Two-sided bounds on the three lowest singlet M = 1 levels of charges −1, −1, +2 with masses 1, 1, ∞ in a plane

Particles 1, 2 and 3 have charges −1, −1, +2 and masses 1, 1, ∞, and move in a continuous plane, with 1/r potentials. The first two are identical, with spin ½. With ħ = 1,
H = p₁²/2 + p₂²/2 − 2/r₁ − 2/r₂ + 1/r₁₂,
where r₁ and r₂ are measured from particle 3.
The singlet M = 1 sector has angular momentum 1 and symmetry in the positions of 1 and 2. Its continuum starts at E∞ = −8, the 1s energy of the pair (1, 3). Enclose its lowest levels E₁ ≤ E₂ ≤ E₃, relative to the binding energies Bₖ = E∞ − Eₖ.

Bounds and the final ranges are rounded outwards (lower ends down, upper ends up). Gaps, shortfalls and percentages in the text come from the printed numbers, unless stated otherwise.

Dropping the repulsion. Removing the positive term 1/r₁₂ lowers every level and leaves the hydrogenic energies −2/(n₁ − ½)² − 2/(n₂ − ½)², of which those with both particles above 1s lie in the continuum. So E₁ ≥ −8.88889 (1s2p), E₂ ≥ −8.32000 (1s3p), E₃ ≥ −8.16327 (1s4p) and E₄ ≥ −8.09877 (1s5p). These products are symmetrized. The radial functions begin 1s ∝ exp(−4r), 2p ∝ r exp(−(4/3)r), 3p ∝ r(1 − (8/15)r) exp(−0.8r), 4p ∝ r(1 − 0.762r + 0.109r²) exp(−(4/7)r) and 5p ∝ r(1 − (8/9)r + 0.198r² − 0.0117r³) exp(−(4/9)r).

Bazley's projection. Part of the repulsion can be put back: summed over the lowest j of these states, Cauchy–Schwarz gives 1/r₁₂ ≥ Σ |m⟩(D⁻¹)ₘₙ⟨n| with Dₘₙ = ⟨m|r₁₂|n⟩. For 1s2p, 1s3p, 1s4p and 1s5p,
D ≈ [1.50, −0.555, −0.239, −0.145; −0.555, 4.50, −1.37, −0.571; −0.239, −1.37, 9.00, −2.51; −0.145, −0.571, −2.51, 15.0],
D⁻¹ ≈ [0.712, 0.102, 0.0393, 0.0173; 0.102, 0.251, 0.0460, 0.0182; 0.0393, 0.0460, 0.126, 0.0232; 0.0173, 0.0182, 0.0232, 0.0714],
whose diagonal keeps 72%, 74%, 74% and 70% of their mean repulsions 0.990, 0.341, 0.171 and 0.102. Adding such a matrix, unrounded, to the j energies and diagonalizing gives the bounds below. States left out keep their energies, and are named in brackets where they set a bound.
j | up to | E₁ ≥ | E₂ ≥ | E₃ ≥ | E₄ ≥
1 | 1s2p | −8.32000 (1s3p) | −8.22423 | −8.16327 (1s4p) | −8.09877 (1s5p)
2 | 1s3p | −8.24062 | −8.16327 (1s4p) | −8.09877 (1s5p) | −8.06612 (1s6p)
3 | 1s4p | −8.24032 | −8.09877 (1s5p) | −8.08416 | −8.06612 (1s6p)
4 | 1s5p | −8.24010 | −8.08421 | −8.06612 (1s6p) | −8.04734 (1s7p)
5 | 1s6p | −8.23997 | −8.08421 | −8.04734 (1s7p) | −8.04237
6 | 1s7p | −8.23989 | −8.08421 | −8.04237 | −8.03556 (1s8p)
7 | 1s8p | −8.23984 | −8.08421 | −8.04237 | −8.02769 (1s9p)
8 | 1s9p | −8.23980 | −8.08420 | −8.04237 | −8.02543
9 | 1s10p | −8.23977 | −8.08420 | −8.04237 | −8.02543

Temple and Lehmann. Take the bound on E₄, rounded down, as ρ = −8.0255. No level lies between E₃ and ρ, so (H − E₃)(H + 8.0255) ≥ 0. Any ψ with ⟨H⟩ < −8.0255 and variance σ² then gives E₃ ≥ ⟨H⟩ − σ²/(−8.0255 − ⟨H⟩). Temple's bound uses the third Rayleigh–Ritz function, and Lehmann's the function that maximizes the right-hand side, among
ψ = [w₂P(Ω) + w₁P(Ω − 2)] exp(−4r₁ − 0.29r₂) + [w₂P(Ω − 2) + w₁P(Ω − 3)] exp(−4r₁ − 1.1r₂) + w₂P(Ω − 2) exp(−4.6r₁ − 4.6r₂) + (1 ↔ 2),
where wⱼ = xⱼ + iyⱼ, and each P(n) is a polynomial of degree n in r₁, r₂, r₁₂ (absent for n < 0). In a plane 1/r isn't square-integrable, so ‖Hψ‖ is finite only if the poles cancel. P is therefore restricted so that each term has the logarithmic slopes −4 in r₁, −4 in r₂ and 1 in r₁₂ at every contact where it doesn't vanish. The first that qualifies is, to three digits,
w₂(1 + r₁₂) exp(−4r₁ − 0.29r₂) + (1 ↔ 2).
For φ = w₂ exp(−4r₁ − 0.29r₂), with θᵢ the angle at particle i,
Hφ/φ ≈ −8.04205 − 1.565/r₂ + 1/r₁₂,
[H, r₁₂]φ/φ ≈ −2/r₁₂ + 4 cos θ₁ + 0.29 cos θ₂ + w₁/(w₂r₁₂),
so a factor 1 + r₁₂ cancels φ's pole at r₁₂ = 0. The table gives the Ritz upper bound, that function's variance, the two lower bounds, and the gap from Lehmann to Ritz.
Ω | terms | Ritz | σ² | Temple | Lehmann | gap/B₃ | seconds
2 | 5 | −6.301 | 23.6 | – | – | – | 0.2
3 | 14 | −8.038 | 0.0177 | −9.5 | −8.057 | 0.48 | 0.4
4 | 39 | −8.0398 | 0.00143 | −8.140 | −8.0447 | 0.12 | 0.7
5 | 86 | −8.03994 | 1.31e-4 | −8.0491 | −8.0418 | 0.047 | 2
6 | 159 | −8.039947 | 8.72e-6 | −8.04056 | −8.04023 | 0.0071 | 3
7 | 263 | −8.039947 | 6.95e-7 | −8.039996 | −8.039974 | 6.8e-4 | 7
Up to Ω = 2 the Ritz value exceeds −8.0255, so no lower bound is given. Interval arithmetic certifies −8.039974 ≤ E₃ ≤ −8.039947, and the upper bound gives the scale B₃ ≈ 0.03995.

Lehmann's bound on E₃ at Ω = 5, with other proved values of ρ, each rounded down, and its shortfall from the upper bound −8.039947:
level that ρ bounds, and how | ρ | E₃ ≥ | shortfall/B₃
E₄, Bazley, j = 6 | −8.03556 | −8.0519 | 0.30
E₄, as above | −8.0255 | −8.0418 | 0.046

Level 2. The lower bound on E₃, rounded down, now serves as ρ = −8.04, with
ψ = [w₂P(Ω) + w₁P(Ω − 2)] exp(−4r₁ − 0.31r₂) + w₂P(Ω − 2) exp(−4.6r₁ − 4.6r₂) + (1 ↔ 2). Its first term has Hφ/φ ≈ −8.04805 − 1.535/r₂ + 1/r₁₂.
Ω | terms | Ritz | σ² | Temple | Lehmann | gap/B₂ | seconds
2 | 5 | −8.057 | 0.0217 | −9.4 | −8.114 | 0.74 | 0.2
3 | 13 | −8.064 | 0.0431 | −9.9 | −8.078 | 0.18 | 0.3
4 | 34 | −8.0699 | 0.0793 | −10.8 | −8.0778 | 0.10 | 0.6
5 | 69 | −8.0740 | 0.0696 | −10.2 | −8.0778 | 0.049 | 0.9
6 | 121 | −8.07638 | 0.0350 | −9.04 | −8.0778 | 0.018 | 2
7 | 193 | −8.07728 | 0.0115 | −8.39 | −8.07778 | 0.0064 | 4
8 | 288 | −8.07755 | 0.00307 | −8.160 | −8.07778 | 0.0030 | 8
At Ω = 3, by the unrounded values, Lehmann gives up about 0.013 in ⟨H⟩ to cut σ² from 0.0431 to 2.95e-4. So −8.07778 ≤ E₂ ≤ −8.07755, and the upper bound gives the scale B₂ ≈ 0.07755.

Where the slack in E₂ is. By quadrature, each range of the larger distance holds these shares of the Ritz function's probability and variance:
max(r₁, r₂) | probability at Ω = 6 | σ² at Ω = 3 | σ² at Ω = 6
below 0.06 | < 0.1% | < 0.1% | 3.1%
0.06 to 0.8 | 0.3% | 3.0% | 25.7%
0.8 to 9 | 45.9% | 83.3% | 63.4%
9 to 20 | 53.0% | 10.2% | 4.9%
above 20 | 0.8% | 3.5% | 2.9%

Level 1. The lower bound on E₂, rounded down, now serves as ρ = −8.078, with
ψ = [w₂P(Ω) + w₁P(Ω − 2)] exp(−4r₁ − 1.1r₂) + w₂P(Ω − 2) exp(−4.6r₁ − 4.6r₂) + (1 ↔ 2). Its first term has Hφ/φ ≈ −8.605 − 0.35/r₂ + 1/r₁₂.
Ω | terms | Ritz | σ² | Temple | Lehmann | gap/B₁ | seconds
1 | 1 | −8.15 | 0.809 | −20 | −20 | 56 | 0.04
2 | 5 | −8.203 | 0.05585 | −8.65 | −8.47 | 1.3 | 0.06
3 | 13 | −8.210 | 0.0240 | −8.40 | −8.297 | 0.41 | 0.1
4 | 34 | −8.211 | 0.00341 | −8.237 | −8.225 | 0.066 | 0.3
5 | 69 | −8.2115 | 2.75e-4 | −8.2136 | −8.2128 | 0.0061 | 0.4
6 | 121 | −8.21154 | 2.98e-5 | −8.21177 | −8.21166 | 5.7e-4 | 1
7 | 193 | −8.211542 | 3.76e-6 | −8.211571 | −8.211561 | 9.0e-5 | 2
8 | 288 | −8.2115420 | 1.36e-6 | −8.211553 | −8.2115489 | 3.3e-5 | 6
So −8.2115489 ≤ E₁ ≤ −8.2115420, and the upper bound gives the scale B₁ ≈ 0.2115.

What mattered for E₁. With the space at Ω = 6 restricted in one way at a time, the unrounded bounds lie this far from the unrounded Ritz value at Ω = 8, in units of B₁:
restriction | terms | Ritz above | Lehmann below
full space | 121 | 2.4e-6 | 5.4e-4
without exp(−4.6r₁ − 4.6r₂) | 96 | 9.8e-5 | 0.026
only the factor w₂ | 96 | 3.0e-6 | 6.9e-4
Lifting the cusp conditions, at the price of an infinite variance, takes the Ritz excess from 6.1e-4 to 1.1e-4 at Ω = 4 (55 terms), from 2.9e-5 to 7.6e-6 at Ω = 5 (96 terms) and from 2.4e-6 to 5.4e-7 at Ω = 6 (154 terms).

Bazley's slack. At j = 9, with an eigenvector of about 0.862 1s2p − 0.502 1s3p − 0.055 1s4p − 0.028 1s5p + …, the bound E₁ ≥ −8.23977 falls short of the best upper bound by 0.13 B₁. By the unrounded bounds, adding the single state 2s2p recovers 1.9% of the shortfall, 2s3p 0.17% and 2p3s 0.029%. These gains needn't add, and these states together recover 2.2%.

What follows. Far out, the outer particle feels −1/r, so B = 0.5/ν² defines an effective quantum number ν. The last 3 columns show how far each lower bound falls short of the best upper one, divided by that level's scale.
k | Bₖ | ν | no repulsion | Bazley | Lehmann
1 | 0.2115420 to 0.2115489 | 1.537 to 1.538 | 3.2 | 0.13 | 3.3e-5
2 | 0.07755 to 0.07778 | 2.535 to 2.540 | 3.1 | 0.086 | 0.0030
3 | 0.039947 to 0.039974 | 3.536 to 3.538 | 3.1 | 0.061 | 6.8e-4